Consistent marginals for the spin-½ XXZ chain

Each site n ∈ ℤ has a spin Sₙ of length ½ (ħ = 1), and

H = Σₙ [SˣₙSˣₙ₊₁ + SʸₙSʸₙ₊₁ + 3 SᶻₙSᶻₙ₊₁].

Bound the ground-state energy per site, e, by requiring a cluster's density matrix to look translation invariant.

Gaps and percentages come from the printed, rounded numbers.

On S₁…S₄, sharing each term equally among its copies gives

K = (1/3) (Sˣ₁Sˣ₂ + Sʸ₁Sʸ₂ + Sˣ₂Sˣ₃ + Sʸ₂Sʸ₃ + Sˣ₃Sˣ₄ + Sʸ₃Sʸ₄) + Sᶻ₁Sᶻ₂ + Sᶻ₂Sᶻ₃ + Sᶻ₃Sᶻ₄,

whose translates add up to H. The sectors of K begin at −0.93552 for total Sᶻ = 0 (6 states), −0.456 for ±1 (4) and 0.75 for ±2 (1). The lowest is a root of 576λ³ + 432λ² − 116λ − 15. So e ≥ −0.9356 (bounds are verified and rounded outwards). Averaged over translations, the true state has the same reduced density matrix (marginal) on S₁S₂S₃ and S₂S₃S₄, and minimizing ⟨K⟩ under that condition raises the bound to −0.8904. To see what matters, each row below requires one more operator to have the same mean on all its copies in the cluster. Each was picked for its gain and simplicity, from up to 13 tried at that step.

operator | copies' means in the previous optimal density matrix | e ≥ | part of the full gain so far
SˣₙSˣₙ₊₁ + SʸₙSʸₙ₊₁ | −0.39, −0.11, −0.39 | −0.8904 | 100%

The multipliers of these conditions add terms that cancel between translates. Rounded, they give the certificate

K′ = 0.25 (Sˣ₁Sˣ₂ + Sʸ₁Sʸ₂) + 0.5 (Sˣ₂Sˣ₃ + Sʸ₂Sʸ₃) + 0.25 (Sˣ₃Sˣ₄ + Sʸ₃Sʸ₄) + 0.75 Sᶻ₁Sᶻ₂ + 1.5 Sᶻ₂Sᶻ₃ + 0.75 Sᶻ₃Sᶻ₄.

On ↑↑↓↓, ↑↓↑↓, ↑↓↓↑, ↓↑↑↓, ↓↑↓↑, ↓↓↑↑ the matrix is [[0, 0.25, 0, 0, 0, 0], [0.25, −0.75, 0.125, 0.125, 0, 0], [0, 0.125, 0, 0, 0.125, 0], [0, 0.125, 0, 0, 0.125, 0], [0, 0, 0.125, 0.125, −0.75, 0.25], [0, 0, 0, 0, 0.25, 0]]. The sectors of K′ begin at −(3 + √17)/8 ≈ −0.8904 for total Sᶻ = 0, −0.640 for ±1 and 0.75 for ±2. So e ≥ −0.8904.

On S₁…S₅, equal shares give −0.86731, and equal marginals on S₁…S₄ and S₂…S₅ give −0.8493.

operator | copies' means in the previous optimal density matrix | e ≥ | part of the full gain so far
SᶻₙSᶻₙ₊₁ | −0.234, −0.200, −0.200, −0.234 | −0.8507 | 92%
SˣₙSˣₙ₊₁ + SʸₙSʸₙ₊₁ | −0.215, −0.186, −0.186, −0.215 | −0.8493 | 100%

Rounded, the multipliers of these conditions give

K″ = 0.2 (Sˣ₁Sˣ₂ + Sʸ₁Sʸ₂) + 0.3 (Sˣ₂Sˣ₃ + Sʸ₂Sʸ₃) + 0.3 (Sˣ₃Sˣ₄ + Sʸ₃Sʸ₄) + 0.2 (Sˣ₄Sˣ₅ + Sʸ₄Sʸ₅) + 0.3 Sᶻ₁Sᶻ₂ + 1.2 Sᶻ₂Sᶻ₃ + 1.2 Sᶻ₃Sᶻ₄ + 0.3 Sᶻ₄Sᶻ₅.

The sectors of K″ begin at −0.84942 for total Sᶻ = ±½, −0.535 for ±3/2 and 0.75 for ±5/2. So e ≥ −0.8495. The last row's −0.8493 uses the multipliers before rounding, in a separate certificate.

Matrix-product states of bond dimension χ give e ≤ −0.8290 (χ = 2), −0.8309 (χ = 4) and −0.8310 (χ = 8 to 32). The best product state found has −0.7500, so the correlation energy is about 0.0810. The table's three lower bounds impose no condition, equal means for the terms of H, and equal marginals. The gap from the third to −0.8310 is given relative to the correlation energy.

cluster | states | no condition | terms of H | marginals | gap | time
S₁S₂ | 4 | −1.25 | −1.25 | −1.25 | 517% | 0.2 s
S₁S₂S₃ | 8 | −0.8904 | −0.8904 | −0.8904 | 73% | 0.01 s
S₁…S₄ | 16 | −0.9356 | −0.8904 | −0.8904 | 73% | 0.02 s
S₁…S₅ | 32 | −0.86731 | −0.8493 | −0.8493 | 23% | 0.05 s
S₁…S₆ | 64 | −0.883 | −0.8493 | −0.8493 | 23% | 0.04 s
S₁…S₇ | 128 | −0.857 | −0.8381 | −0.8381 | 8.8% | 0.09 s
S₁…S₈ | 256 | −0.863 | −0.8381 | −0.8381 | 8.8% | 1 s

Hence −0.8381 ≤ e ≤ −0.8310. The lower bound comes from the marginals on S₁…S₈, by a separate certificate that is not printed. On S₁…S₈, operators outside H add nothing to the digits of −0.8381.

uncertified mean | optimum on 4 spins | on 8 | trial state
SˣₙSˣₙ₊₁ + SʸₙSʸₙ₊₁ | −0.243 | −0.178 | −0.157
SᶻₙSᶻₙ₊₁ | −0.216 | −0.220 | −0.225

The optimum has entropy under 0.01 bits on S₁…S₄ but 1.00 on S₁S₂S₃, a drop that no translation-invariant state can have. On S₁…S₈ the drop is 1.0 bits.

With coefficient g on O = SᶻₙSᶻₙ₊₁, equal marginals within S₁…S₇ and freshly optimized trial states with χ ≤ 16 give:

g | e ≥ | e ≤ | product state | gap | ⟨O⟩ at the optimum | in the trial state
0.75 | −0.420 | −0.407 | −0.250 | 8.3% | −0.141 | −0.136
1.5 | −0.538 | −0.523 | −0.375 | 10% | −0.174 | −0.175
3 | −0.8381 | −0.8310 | −0.7500 | 8.8% | −0.220 | −0.225
4.5 | −1.1827 | −1.1798 | −1.1250 | 5.3% | −0.237 | −0.238
6 | −1.5427 | −1.5413 | −1.5000 | 3.4% | −0.243 | −0.243